Carrying a lower bound's operators from one molecule to another: one C–O σ bond and two lone pairs of performic acid with its O1–C–O3–O4 dihedral at 0°

Performic acid (CH₂O₃, SMILES O=COO, with its heavy atoms numbered from the left), with its O1–C–O3–O4 dihedral at 0°. Bond lengths in Å: C–O3 1.32. We keep 6 electrons in 4 atom-centred combinations of RHF/6-31G orbitals, and freeze the other 26. They are 1 = sp(C→O3), 2 = sp(O3→C), 3 = sp(O3), 4 = p(O3).

Let a_p and b_p remove an up and a down electron from orbital p, and E_pq = a_p†a_q + b_p†b_q. Then H = Σ h_pq E_pq + ½ Σ (pq|rs) (E_pq E_rs − δ_qr E_ps) is defined by these rounded integrals, with h_pq = h_qp and (pq|rs) = (qp|rs) = (rs|pq). Any others are set to zero. That can drop small repulsion integrals, apart from their mean field, which we add to h. With that and the rounding, this H is only a model of the active space. Energies are in millihartree.
h11 = −2753, h22 = −4546, h33 = −4262, h44 = −3936, h12 = −631, h13 = −171, h23 = −298
(11|11) = 765, (11|22) = 562, (11|33) = 395, (11|44) = 452, (22|22) = 1081, (22|33) = 718, (22|44) = 771, (33|33) = 916, (33|44) = 707, (44|44) = 735
(12|12) = 18, (13|13) = 15, (14|14) = 16, (23|23) = 44, (24|24) = 83, (34|34) = 94
(11|12) = 38, (11|13) = −57, (11|23) = 25, (22|12) = 22, (22|13) = −6, (22|23) = 53, (33|12) = −15, (33|13) = 41, (44|12) = 6, (44|13) = 14, (44|23) = 31
(12|13) = −7, (12|23) = 4, (13|23) = −11, (14|24) = 14, (14|34) = 14, (24|34) = 49

E₀ is the lowest energy of this finite-basis H for 6 electrons with total spin 0. ⟨H⟩ is linear in the moments γ_pq = ⟨E_pq⟩ and Γ(pq|rs) = ⟨E_pq E_rs⟩ − δ_qr γ_ps, the spin-free one- and two-electron reduced density matrices (RDMs). As H is real, we can take the state to be real, with γ_pq = γ_qp and Γ(pq|rs) = Γ(rs|pq) = Γ(qp|sr). Minimizing ⟨H⟩ over all values of the moments that meet a chosen set of necessary conditions is a semidefinite program, and gives a lower bound (the variational 2-RDM method, or bootstrap).

Our operators are the excitations E_pq, the triplet excitations M_pq = √6 b_p†a_q, the singlet pairs S_pq = b_q a_p + b_p a_q, the triplet pairs T_pq = √6 a_q a_p, the hole pairs S† and T†, and c_p = √2 a_p and c†. The square roots only clear fractions. Averaging a state over all directions of its spin leaves γ and Γ unchanged, so we always do so, for trial states too. Then γ and Γ determine the averages of our operators' products.

The N-representability conditions that we impose are:
- Sum rules, two for the number of electrons and one for the total spin: Σ γ_pp = 6, Σ_r Γ(pq|rr) = 5γ_pq and Σ_r Γ(pr|rq) = −γ_pq.
- Box bounds: 0 ≤ γ_pp ≤ 2, 0 ≤ Γ(pp|qq) ≤ 4, and any other γ is within ±1 and Γ within ±2.
- ⟨A†A⟩ ≥ 0 for each single operator A above.
- The square O†O has ⟨O†O⟩ ≥ 0 for every real combination O of the operators in a chosen basis, so that their moment matrix ⟨A†B⟩ is positive semidefinite. It has a block for each type of operator, and the constant 1 counts as type E. Complete blocks give the P (S, T), Q (S†, T†) and G (E, M) conditions. With only two holes, Q alone would already be exact.

This H is small enough to diagonalize, so we do that first. To make a trial state, we take the main kets of the exact lowest state, and optimize and round their amplitudes. This trial state, which we don't normalize, gives an upper bound. In its kets, pq creates the singlet pair a_p†b_q† + a_q†b_p†, and pp creates a_p†b_p†.
ψ = 500|22 33 44⟩ + 418|12 33 44⟩ + 259|11 33 44⟩ − 14|11 22 44⟩ − 11|11 22 33⟩ − 11|11 23 44⟩ − 8|13 22 44⟩
Its energy is U ≈ −15453.549, and its correlation energy, counted from the determinant of its most occupied natural orbitals, is 13.1. The orbitals hold 0.73, 1.27, 2.00 and 2.00 electrons. By the gap we mean U minus the lower bound, and by a gain or loss a rise or fall of the lower bound. We also solve with complete blocks beforehand, and use that bound and E₀ to judge our progress and decide when to stop.

We start with these operators in the basis:
Complete blocks: S
The bound is then −16800.

At each step we look for single operators or small groups that would rule out the current minimizer, and shortlist them, mainly by cheap estimates that use ψ. We try each candidate by solving again, and keep the one that raises the bound most per operator. Those that we show or work through are picked afterwards: the winner, and a sample that favours large gains and violations. Choices are made before rounding, and ties or very near ties are broken arbitrarily. Gains, losses and computed bounds follow from the rounded gaps, so a very small gain or loss shows as zero. Moments, matrix entries, weights and other diagnostics are each rounded from unrounded values, so they can disagree in the last digits, or show as zero when small. Numbers are computed in floating point unless they are called proved. Proved bounds are rounded outwards, and the windows between them come from the printed numbers, as do percentages. By the minimizer we mean the optimal moments, taken near their analytic centre if they aren't unique.

In tables, O combines the new operators, and perhaps some already in the basis, so that its square has a negative average at the minimizer.

Steps 1 to 4, showing only what we keep:
step | gap | add | O | ⟨O†O⟩ | in ψ | gain
1 | 1346 | c1†, c2†, c3† | c3† + 0.8 c2† + 0.7 c1† | −3.1 | 0.02 | 687
2 | 659 | E34, E42, E43 | E43 + 0.8 E34 + 0.8 E42 | −7.2 | <0.01 | 393
3 | 265.7 | E14 | E42 + 0.6 E14 | −0.70 | 0.48 | 70.2
4 | 195.5 | E24 | E42 + 0.9 E24 + 0.6 E14 | −1.8 | 0.02 | 45.9

The dual solution is a certificate: it writes ⟨H⟩ as the bound plus nonnegative terms, such as weighted squares. A term's slack is its value in ψ, so the slacks add up to the gap and show where the bound, or ψ, falls short. In a tight certificate, an operator's square can therefore have a large weight only if the operator nearly annihilates ψ. A certificate's split into squares isn't unique, so squares that we quote in different places can come from different splits.

Step 5. The gap is 149.6. We try 22 candidates, and show 7.
Terms with most slack, taking at most one from each block: the square of S11 + 0.43 S22 − 0.37 S12 + 0.22 S33 + … with weight 74 has 62.
The off-diagonal moments that lower the minimizer's energy most, relative to ψ, are Γ(23|44) = −1.46 (0.00 in ψ; coefficient 62 in ⟨H⟩, counting every term with this moment), Γ(23|23) = −1.06 (−0.01 in ψ; coefficient 44 in ⟨H⟩), Γ(13|44) = −1.40 (0.00 in ψ; coefficient 28 in ⟨H⟩) and Γ(11|13) = 0.19 (0.01 in ψ; coefficient −114 in ⟨H⟩).
add | O | ⟨O†O⟩ | in ψ | gain
M13, M23, M32 | M32 − 0.8 M23 − 0.6 M13 | −7.9 | 0.04 | 30.5
M14, M24, M34 | M34 − 0.8 M24 − 0.7 M14 | −8.7 | 0.09 | 49.4
M42, M43 | M42 − M43 | −5.5 | <0.01 | 38.5
S24†, S34† | S24† + S34† | −3.0 | 0 | 44.0
T12†, T13† | T12† − T13† | −2.9 | 0 | 40.9
T12†, T13†, T23† | T12† − 0.8 T13† + 0.8 T23† | −5.0 | 0 | 48.8
T14†, T34† | T14† + T34† | −2.9 | 0 | 41.8
We keep S24† and S34†. Since S24† puts an electron into the nearly full p(O3), it nearly annihilates ψ, and its square averages to about 0 there. The new certificate has S24† in the square of S34† + 0.44 S24†, with weight 38, and its cross terms with S24† supply 34 of the coefficient 62 of Γ(23|44) in ⟨H⟩.

Steps 6 to 10, showing only what we keep:
step | gap | add | O | ⟨O†O⟩ | in ψ | gain
6 | 105.6 | S22†, S33† | S22† + S33† | −4.3 | 0.36 | 25.1
7 | 80.5 | S11†, S12†, S13† | S11† + 0.8 S12† − 0.8 S13† | −1.5 | 0.15 | 71.3
8 | 9.19 | S23† | S23† − S33† | −0.58 | 0.004 | 6.13
9 | 3.06 | S44† | S13† + S44† | −0.17 | <0.001 | 2.48
10 | 0.580 | S14† | S14† + S34† | −0.0065 | 0 | 0.511

With 18 operators added, the gap is 0.069. We stop here, and accept this gap against the 0.001 that complete blocks would leave. We try removing each operator in turn, and drop 13 that add little. We keep these, with a gap of 0.069:
Complete blocks: S†
Block E: E14, E24, E34, E42, E43

The sum-of-squares certificate for the conditions that we chose, rounded to rational numbers and verified in exact arithmetic, proves E₀ ≥ −15453.619. These are some of its main squares:
weight | operator | slack
966 | S23† + 0.29 S13† + 0.12 S22† + 0.1 S12† + … | <0.0001
557 | S12† + 0.56 S11† + 0.53 S22† + 0.14 S13† + … | 0.0003
539 | S13† − 0.13 S22† + 0.05 S11† + … | 0.001
513 | E42 + 0.24 E34 + 0.12 E43 − 0.1 E24 + … | 0.065
The operator S22† + 0.8 S12† puts an electron into the bonding combination of sp(O3→C) and sp(C→O3), φ2 + 0.8φ1 (where φ_p is orbital p), which already holds 1.99 electrons. So its square averages to only 0.034 in ψ, against 0.40 for S22† alone.
The operator S12† + 0.8 S11† puts an electron into the bonding combination of sp(O3→C) and sp(C→O3), φ2 + 0.8φ1, which already holds 1.99 electrons. So its square averages to only 0.002 in ψ, against 1.0 for S12† alone.
Since S13† puts an electron into the nearly full sp(O3), it nearly annihilates ψ, and its square averages to only 0.0004 there.

With the trial state, we have proved −15453.619 ≤ E₀ ≤ −15453.548, a window of 0.071, or 0.54% of ψ's correlation energy. Our earlier diagonalization gave E₀ ≈ −15453.550, so the lower bound is off by 0.069 and the upper by 0.002.

The next molecule: The molecule CH₈N₂Si (SMILES NNC[SiH3], with its heavy atoms numbered from the left). Bond lengths in Å: N1–H6 1.02. We keep 6 electrons in 4 atom-centred combinations of RHF/cc-pVDZ orbitals, and freeze the other 36. They are 1 = s(H6), 2 = sp(N1→H6), 3 = sp(N2), 4 = sp(N1). We choose molecules whose active orbitals, when localized, have the same pattern of σ and π bonds, if any. We number each one's orbitals to match the last as well as we can, by their integrals and mean-field density, and carry each operator over by those numbers. H now has these integrals:
h11 = −2176, h22 = −3123, h33 = −2385, h44 = −2830, h12 = −439, h13 = −1, h14 = −58, h23 = −32, h24 = −138, h34 = −12
(11|11) = 784, (11|22) = 531, (11|33) = 250, (11|44) = 381, (22|22) = 948, (22|33) = 313, (22|44) = 655, (33|33) = 727, (33|44) = 299, (44|44) = 726
(12|12) = 19, (14|14) = 10, (24|24) = 59
(11|12) = 36, (11|13) = −8, (11|14) = −31, (11|23) = −6, (11|24) = 18, (22|12) = 6, (22|13) = −4, (22|23) = −14, (22|24) = 32, (33|13) = 4, (33|24) = −7, (33|34) = −3, (44|12) = −17, (44|13) = −3, (44|14) = 23, (44|23) = −3, (44|24) = 32, (44|34) = −2
(12|14) = −4, (12|24) = 3, (14|24) = −2, (23|24) = −2

As before, we first diagonalize H, solve with complete blocks, and make a trial state:
ψ = 200|22 33 44⟩ + 187|12 33 44⟩ + 119|11 33 44⟩ − 9|13 22 44⟩ − 7|11 22 33⟩ + 5|11 23 44⟩ − 3|11 24 33⟩ − 3|14 22 33⟩
Its energy is U ≈ −10180.848, and its correlation energy, counted from the determinant of its most occupied natural orbitals, is 15.9. The orbitals hold 0.79, 1.21, 2.00 and 2.00 electrons.

With the same 15 operators, the bound is −10316.8 and the gap is 136.0. This is what removing some of them would lose, for the last H and for this one:
operator | loss before | loss now
E24 | 1.493 | 2.3
S11† | 498 | 317
S12† | 656 | 386
S22† | 606 | 230
S23† | 749 | 218
S24† | 252.4 | 254

Step 1. The gap is 136.0. We try 22 candidates, and show 8.
Off the diagonal, the energy is lowered most by Γ(11|24) = −2 (0.00 in ψ; coefficient 36 in ⟨H⟩), Γ(24|33) = 2 (0.01 in ψ; coefficient −14 in ⟨H⟩), Γ(12|41) = 1.99 (−0.01 in ψ; coefficient −8 in ⟨H⟩) and Γ(12|24) = −2 (−0.01 in ψ; coefficient 6 in ⟨H⟩).
add | O | ⟨O†O⟩ | in ψ | gain
E11 | E11 + 0.8 E42 − 0.8 E43 | −5.4 | 1.0 | 119.1
E12 | E42 + 0.7 E12 | −1.9 | 0.86 | 85.8
E23 | E43 + 0.8 E23 | −2.7 | 0.50 | 119.9
E32 | E32 − E42 | −4.0 | <0.01 | 123.7
E33 | E42 − 0.4 E33 | −1.0 | 0.63 | 102.8
M11, M42 | M42 + 0.7 M11 | −1.9 | 0.87 | 88.7
M21, M41 | M41 − 0.8 M21 | −2.8 | 0.42 | 111.2
T12, T14 | T12 + 0.7 T14 | −4.4 | 1.2 | 105.2
We keep E32, which moves an electron from sp(N1→H6) to sp(N2).

Step 2. The gap is 12.31. We try 22 candidates, and show 10.
Slack in each block or other part of the certificate, leaving out any that rounds to zero: box bounds 11.9, E 0.3, S† 0.1.
Off the diagonal, the energy is lowered most by Γ(12|24) = −2 (−0.01 in ψ; coefficient 6 in ⟨H⟩), γ24 = 0.0067 (0.0036 in ψ; coefficient −276 in ⟨H⟩) and Γ(12|44) = 1.931 (1.919 in ψ; coefficient −34 in ⟨H⟩).
add | O | ⟨O†O⟩ | in ψ | gain
E12 | E42 + 0.7 E12 | −1.9 | 0.86 | 11.90
E13 | E43 − 0.7 E13 | −2.2 | 0.59 | 11.72
E21 | E24 + 0.9 E21 | −1.7 | 1.9 | 11.35
E21, E22, E41 | E41 − 0.8 E22 + 0.4 E21 | −2.8 | 0.41 | 12.27
E22 | E14 − 0.8 E22 | −0.77 | 2.4 | 10.49
E31 | E31 − E34 | −4.0 | <0.01 | 12.16
M22, M33, M41 | M41 + 0.8 M33 − 0.5 M22 | −4.8 | 0.40 | 11.93
T12, T24 | T12 + 0.6 T24 | −3.5 | 1.3 | 11.33
T12†, T24† | T12† + T24† | −8.0 | 0 | 11.95
T13†, T34† | T13† − T34† | −8.0 | 0 | 11.95
We keep E31, which moves an electron from s(H6) to sp(N2).

With 2 operators added, the gap is 0.146. We stop here, and accept this gap against the 0.007 that complete blocks would leave. We try removing each operator in turn, but drop none.

The sum-of-squares certificate for the conditions that we chose, rounded to rational numbers and verified in exact arithmetic, proves E₀ ≥ −10180.994. These are some of its main squares:
weight | operator | slack
652 | S24† + 0.31 S14† + 0.06 S22† + 0.06 S44† + … | 0.001
576 | S23† + 0.38 S13† + 0.05 S33† + 0.04 S22† + … | 0.002
171 | E34 + 0.17 E32 + 0.05 E24 − 0.03 E43 + … | 0.017
19 | E42 − 0.54 E43 − 0.16 E24 − 0.15 E14 + … | 0.016
The operator S23† + 0.8 S13† puts an electron into the bonding combination of sp(N1→H6) and s(H6), φ2 + 0.8φ1, which already holds 1.98 electrons. So its square averages to only 0.00016 in ψ, against 0.00080 for S23† alone.

With the trial state, we have proved −10180.994 ≤ E₀ ≤ −10180.847, a window of 0.147, or 0.92% of ψ's correlation energy. Our earlier diagonalization gave E₀ ≈ −10180.855, so the lower bound is off by 0.139 and the upper by 0.008.

Here is a summary, with the gap that each H has if we give it the final basis, or complete blocks:
molecule | gap at first | added | dropped | kept | gap then | with the final basis | with complete blocks
1 | 1346 | 18 | 13 | 15 | 0.069 | 0.069 | 0.001
2 | 136.0 | 2 | 0 | 17 | 0.146 | 0.146 | 0.007